# Bounds from the two-particle reduced Hamiltonian: 4 electrons in 4 orbitals of carbon disulfide

Carbon disulfide (CS₂, SMILES S=C=S, with its heavy atoms numbered from the left). Bond lengths in Å: S1–C, C–S3 1.55. We keep 4 electrons in 4 localized RHF/cc-pVDZ orbitals, and freeze the other 34. Filled in the mean field: 1 = σ(C–S3), 2 = π(C–S3). Empty: 3 = π*(S1–C–S3), 4 = σ*(C–S3).

H = Σ h_pq E_pq + ½ Σ (pq|rs) (E_pq E_rs − δ_qr E_ps), where E_pq = a†_p↑ a_q↑ + a†_p↓ a_q↓. It is defined by these rounded integrals, in units of 5 millihartree, with h_pq = h_qp and (pq|rs) = (qp|rs) = (rs|pq). Any others are zero.
h11 = −511, h22 = −346, h33 = −271, h44 = −273, h14 = −9, h23 = 5
(11|11) = 143, (11|22) = 90, (11|33) = 89, (11|44) = 115, (22|22) = 86, (22|33) = 69, (22|44) = 86, (33|33) = 87, (33|44) = 81, (44|44) = 106
(12|12) = 10, (13|13) = 6, (14|14) = 24, (23|23) = 16, (24|24) = 5, (34|34) = 6
(11|14) = 14, (11|23) = −9, (22|14) = −4, (22|23) = 7, (33|14) = 15, (33|23) = −13, (44|14) = 7, (44|23) = −1
(12|13) = −4, (12|24) = −3, (12|34) = −6, (13|24) = −3, (13|34) = 5, (14|23) = −14

Proved bounds are rounded outwards, and the gaps between them come from the printed numbers. Means, estimates and other approximate numbers below are rounded one at a time, so a list of them can miss its exact total in the last digit, and one that shows as zero may just be small. The bounds and gains that are used to compare choices come from unrounded coefficients, so a proof with rounded ones can differ from them. Choices that are combined are tuned again together, so their gains do not simply add.

The aim is to bound the lowest energy E of 4 electrons from below, with a proof that diagonalizes only a two-particle matrix.

## A trial state

H is small enough to diagonalize numerically, so we use the ground state and its energy to choose a short trial state, allowing up to nine configurations and 36 determinants in all. For an upper bound, mix these configurations, where |2200⟩ means a†_1↑ a†_1↓ a†_2↑ a†_2↓ acting on the vacuum, and so on:
φ1 = |2200⟩
φ2 = |↑↑↓↓⟩ − 2|↑↓↑↓⟩ + |↑↓↓↑⟩ + |↓↑↑↓⟩ − 2|↓↑↓↑⟩ + |↓↓↑↑⟩
φ3 = |2020⟩
φ4 = |0202⟩
The determinant |2200⟩ has the energy −2·511 − 2·346 + 143 + 86 + 4·90 − 2·10 = −1145. By the Slater–Condon rules, the lower triangle of ⟨φi|H + 1145|φj⟩ is
φ1: 0
φ2: −84, 3492
φ3: 16, −48, 155
φ4: 24, −48, 0, 433
Take ψ = 50 φ1 + φ2 − 5 φ3 − 3 φ4. Then ⟨ψ|H + 1145|ψ⟩ = −11568 and ⟨ψ|ψ⟩ = 2546, so E ≤ −1145 − 11568/2546 ≤ −1149.54.

## Putting every pair in the lowest pair state

Each of N particles belongs to N − 1 pairs, so H is the sum over all pairs of M/(N − 1), where M = h(1) + h(2) + (N − 1) v(1, 2) is Coleman's reduced Hamiltonian for two particles, and v is the repulsion. If M's lowest eigenvalue is m, then M − m is a sum of projectors on pair states, each of which contributes the square of an operator that removes a pair. There are N(N − 1)/2 pairs, so E ≥ N m/2.

Write s12 for the singlet pair state of orbitals 1 and 2, t12 for their triplets, and so on. The diagonal of M is 2 h_pp + (N − 1)(pp|pp) for s_pp, and h_pp + h_qq + (N − 1)((pp|qq) ± (pq|pq)) for s_pq and t_pq. All eigenvalues below include the off-diagonal elements too, and were bounded in exact arithmetic.

With N = 4 electrons, the diagonal is
s11 −593, s12 −557, s13 −497, s14 −367, s22 −434, s23 −362, s24 −346, s33 −281, s34 −283, s44 −228
t12 −617, t13 −533, t14 −511, t23 −458, t24 −376, t34 −319
Its lowest singlet and triplet eigenvalues are at least −619.8 and −622.08, so E ≥ −2·622.08 = −1244.16.

The same can be done with the 4 holes. The completely filled state has the energy −394. Holes repel each other as electrons do, and their one-particle matrix is minus the Fock matrix of that state, h′_pq = −h_pq − Σ_r (2 (pq|rr) − (pr|rq)):
h′11 = −180, h′22 = −199, h′33 = −266, h′44 = −362, h′14 = −32, h′23 = 17

With N = 4 holes, the diagonal is
s11 69, s12 −79, s13 −161, s14 −125, s22 −140, s23 −210, s24 −288, s33 −271, s34 −367, s44 −406
t12 −139, t13 −197, t14 −269, t23 −306, t24 −318, t34 −403
Its lowest singlet and triplet eigenvalues are at least −419.67 and −408.16, so E ≥ −394 − 2·419.67 = −1233.34.

Holes do better, so go on with holes. The bound is still about 83.8 below the upper bound.

## Limits on how the pairs can be distributed

From now on let s12 and t12 also stand for the mean numbers of hole pairs in those states, and n1 for the mean number of holes in orbital 1. Counting pairs gives 3 n1 = 2 s11 + Σ_q (s1q + t1q), over q ≠ 1. The bound lets all 6 pairs sit in one state, which fermions can't do. None of these quantities can be negative:
- 3 − Σ s, summed over all singlet states, which is half the excess of the total spin squared over its least value.
- 1 − n_p + s_pp, 2 − n_p − n_q + 2 s_pq and 6 − 3 n_p − 3 n_q + 2 t_pq, from squaring the operators that add a pair of holes (the D condition).
- n_p − 2 s_pp, n_p + s_pq − t_pq and 3 n_p − 3 s_pq − t_pq, from squaring the operators that flip a spin in p, or move a particle from p to q without or with a spin matrix (the G condition).
Subtracting any positive multiples of them from H only lowers it, and changes only the diagonal of M and a constant. Subtracting x s_pq or x t_pq lowers that element by 3x, and subtracting x n_p lowers each element by x for each of its particles in p.

Optimizing all 45 quantities together shows that they could raise the bound to about −1176.72 (computed, not proved), and we look for a short proof that comes close to that. We add a few quantities at a time, and stop when the rest would close little of the gap to the upper bound.

## Round 1

The bound so far would be reached by about these numbers of pairs, after sharing out any under 0.1 among the rest:
s11 = 0.12, s44 = 5.88
They imply n ≈ (0.08, 0.00, 0.00, 3.92), against (0.01, 0.02, 1.98, 1.99) in ψ. That puts more than two holes in orbital 4. By itself a quantity can help only if it is negative for these numbers, and it can be used most heavily if it is nearly zero in ψ. Each table has a selection of the quantities not yet subtracted. Of those that are clearly negative, it has up to seven that are most negative compared with their effect on M, and any with Σ s. Of those that are clearly positive, it has the one that is smallest in ψ. The last column is what each quantity would add alone, with the best multiples (computed, not proved).

| quantity | for these numbers | in ψ | gain |
| --- | --- | --- | --- |
| 3 − Σ s | −3.00 | 0.00 | 11.5 |
| n4 − 2 s44 | −7.84 | 0.00 | 18.3 |
| n1 + s13 − t13 | 0.08 | 0.00 | 0.0 |
| 2 − n1 − n4 + 2 s14 | −2.00 | 0.01 | 23.0 |
| 6 − 3 n1 − 3 n4 + 2 t14 | −6.00 | 0.00 | 23.0 |
| 2 − n2 − n4 + 2 s24 | −1.92 | 0.01 | 23.4 |
| 6 − 3 n2 − 3 n4 + 2 t24 | −5.76 | 0.03 | 22.7 |
| 6 − 3 n3 − 3 n4 + 2 t34 | −5.76 | 0.00 | 11.3 |

Optimizing these together, and leaving out those that add little, leads us to subtract
17.6(2 − n2 − n4 + 2 s24)

This leaves the constant 35.2 to pay, and the diagonal of M becomes
s11 69, s12 −61.4, s13 −161, s14 −107.4, s22 −104.8, s23 −192.4, s24 −358.4, s33 −271, s34 −349.4, s44 −370.8
t12 −121.4, t13 −197, t14 −251.4, t23 −288.4, t24 −282.8, t34 −385.4
Its lowest singlet and triplet eigenvalues are at least −390.02 and −390.37, so E ≥ −394 − 2·390.37 − 35.2 = −1209.94.

## Round 2

The bound so far would be reached by about these numbers of pairs, after sharing out any under 0.1 among the rest:
t34 = 6
They imply n ≈ (0.00, 0.00, 2.00, 2.00).

| quantity | for these numbers | in ψ | gain |
| --- | --- | --- | --- |
| 3 − Σ s | 3.00 | 0.00 | 0.0 |
| 1 − n3 + s33 | −1.00 | 0.01 | 3.7 |
| 1 − n4 + s44 | −1.00 | 0.00 | 2.3 |
| 2 − n3 − n4 + 2 s34 | −2.00 | 0.01 | 7.8 |
| n3 + s34 − t34 | −4.00 | 0.01 | 6.6 |
| n4 + s34 − t34 | −4.00 | 0.03 | 3.8 |

Optimizing these together with the ones subtracted earlier, and leaving out those that add little, leads us to subtract, in all,
27.8(3 − Σ s) + 46.3(1 − n3 + s33) + 15.3(2 − n2 − n4 + 2 s24) + 18.8(n3 + s34 − t34)

This leaves the constant 160.3 to pay, and the diagonal of M becomes
s11 152.4, s12 19.7, s13 −50.1, s14 −26.3, s22 −26, s23 −83.8, s24 −265.8, s33 −271.5, s34 −297.2, s44 −292
t12 −123.7, t13 −169.5, t14 −253.7, t23 −263.2, t24 −287.4, t34 −303.8
Its lowest singlet and triplet eigenvalues are at least −313.28 and −313.31, so E ≥ −394 − 2·313.31 − 160.3 = −1180.92.

## Round 3

The bound so far would be reached by about these numbers of pairs, after sharing out any under 0.1 among the rest:
s24 = 0.26, s33 = 0.45, s34 = 0.99, s44 = 1.26, t24 = 0.58, t34 = 2.46
They imply n ≈ (0.00, 0.28, 1.45, 2.27).

| quantity | for these numbers | in ψ | gain |
| --- | --- | --- | --- |
| n4 − 2 s44 | −0.25 | 0.00 | 2.0 |
| 2 − n1 − n4 + 2 s14 | −0.27 | 0.01 | 2.4 |
| 6 − 3 n1 − 3 n4 + 2 t14 | −0.81 | 0.00 | 3.7 |
| 6 − 3 n2 − 3 n3 + 2 t23 | 0.81 | 0.00 | 0.0 |
| 6 − 3 n2 − 3 n4 + 2 t24 | −0.49 | 0.03 | 2.6 |
| 3 n2 − 3 s24 − t24 | −0.52 | 0.01 | 2.0 |
| 6 − 3 n3 − 3 n4 + 2 t34 | −0.24 | 0.00 | 0.8 |
| 3 n3 − 3 s34 − t34 | −1.08 | 0.02 | 4.1 |

Optimizing these together with the ones subtracted earlier, and leaving out those that add little, leads us to subtract, in all,
20.8(3 − Σ s) + 9(2 − n2 − n4 + 2 s24) + 24.7(n3 + s34 − t34) + 9.5(3 n3 − 3 s34 − t34)

This leaves the constant 80.4 to pay, and the diagonal of M becomes
s11 131.4, s12 −7.6, s13 −151.8, s14 −53.6, s22 −59.6, s23 −191.8, s24 −261.6, s33 −315, s34 −337.4, s44 −325.6
t12 −130, t13 −250.2, t14 −260, t23 −350.2, t24 −300, t34 −344.6
Its lowest singlet and triplet eigenvalues are at least −351.29 and −351.3, so E ≥ −394 − 2·351.3 − 80.4 = −1177.

## Where the slack is

As we saw, all the quantities together give about −1176.72. They only change the diagonal of M. The full D, Q and G conditions, whose squares also mix different orbitals, would give about −1150.13 with the same limit on the spin (both computed, not proved).

The lower bound is at most 27.46 below the upper bound. Evaluating each nonnegative part in ψ shows where that slack lies.

| part | slack |
| --- | --- |
| 20.8(3 − Σ s) | 0.00 |
| 9(2 − n2 − n4 + 2 s24) | 0.06 |
| 24.7(n3 + s34 − t34) | 0.35 |
| 9.5(3 n3 − 3 s34 − t34) | 0.22 |
| the pairs above the lowest eigenvalue of M | 26.82 |
| rounding of the total and of the rows above | 0.01 |

## Result

So −1177.00 ≤ E ≤ −1149.54 is proved for this Hamiltonian. The window is 27.46 wide (about 137 millihartree). Diagonalizing in floating point gives E ≈ −1149.97, which isn't part of the proof.